Anticommutation bounds for the XY model on a gyroelongated triangular pyramid

With Pauli matrices X, Y, Z on 7 sites, H is the sum of
4XᵢXⱼ − YᵢYⱼ on i–j = 1–2, 1–3, 1–4, 1–5, 1–7, 2–3, 2–5, 2–6, 2–7, 3–4, 3–6, 3–7, 4–5, 4–6, 5–6
Bound its lowest eigenvalue E₀.

Bounds, including those on the stars' eigenvalues, are rounded outwards (lower ones down, upper ones up). Percentages come from the printed bounds.

The 30 terms alone give E₀ ≥ −15×4 − 15×1 = −75. If strings P anticommute in pairs, (Σ cP)² = Σ c². Split H into such groups, and add up their minima:
  4X₁X₂ − Y₁Y₅ ≥ −√17
  −Y₁Y₂ + 4X₁X₅ ≥ −√17
  4X₁X₃ − Y₂Y₃ ≥ −√17
  −Y₁Y₃ + 4X₃X₄ ≥ −√17
  4X₁X₄ − Y₃Y₄ ≥ −√17
  −Y₁Y₄ + 4X₁X₇ ≥ −√17
  −Y₁Y₇ + 4X₃X₇ ≥ −√17
  4X₂X₃ − Y₂Y₇ ≥ −√17
  4X₂X₅ − Y₄Y₅ ≥ −√17
  −Y₂Y₅ + 4X₄X₅ ≥ −√17
  4X₂X₆ − Y₄Y₆ ≥ −√17
  −Y₂Y₆ + 4X₃X₆ ≥ −√17
  4X₂X₇ − Y₃Y₇ ≥ −√17
  −Y₃Y₆ + 4X₅X₆ ≥ −√17
  4X₄X₆ − Y₅Y₆ ≥ −√17
So E₀ ≥ −15×√17 ≥ −61.847.

Or split H into stars, each with half of each of one site's bonds. Their lowest eigenvalues are at least −10.08 for {1,2,3}, −8.085 for {4,5,6} and −6.106 for {7}, so E₀ ≥ −60.601.

From above, take a stabilizer state with Y₁Y₇ = +1 and X₁X₇ = X₂X₃ = X₂X₅ = X₃X₄ = X₃X₆ = −1. Then X₄X₅ = X₂X₃·X₂X₅·X₃X₄ = −1, X₅X₆ = X₂X₃·X₂X₅·X₃X₆ = −1, X₂X₆ = X₂X₃·X₃X₆ = +1 (frustrated) and X₄X₆ = X₃X₄·X₃X₆ = +1 (frustrated). The other 20 terms average 0, as each anticommutes with one of these (X₁X₂ with Y₁Y₇, Y₁Y₂ with X₁X₇, X₁X₃ with Y₁Y₇, Y₁Y₃ with X₁X₇, X₁X₄ with Y₁Y₇, Y₁Y₄ with X₁X₇, X₁X₅ with Y₁Y₇, Y₁Y₅ with X₁X₇, …). So E₀ ≤ −7×4 − 1 + 2×4 = −21.

Diagonalization certifies −25.46941 ≤ E₀ ≤ −25.46940. Relative to that upper bound, the groups are 143% off, the stars 138% and the stabilizer state 18%. A moment bound minimizes ⟨H⟩ requiring only ⟨O†O⟩ ≥ 0, for O in the span of 1 and:
  the 21 single Paulis (18 moments after symmetry): E₀ ≥ −40.990, 61% off
  the 30 terms, knowing only which anticommute (Lovász): E₀ ≥ −61.847, 143% off
  the terms, with their true products (55 moments): E₀ ≥ −28.004, 10% off
  + all strings on a site or bond (165 moments, 0.2 s): E₀ ≥ −26.670, 4.7% off
  + products of touching terms (247 moments, 1 s): E₀ ≥ −25.4695, <0.001% off
  + products of any two terms (359 moments, 9 s): E₀ ≥ −25.4695, <0.001% off

Uncertified means of each type of term:
term | Lovász | last relaxation | a ground state
XX | −0.970 | −0.282 | −0.282
YY | 0.243 | 0.570 | 0.570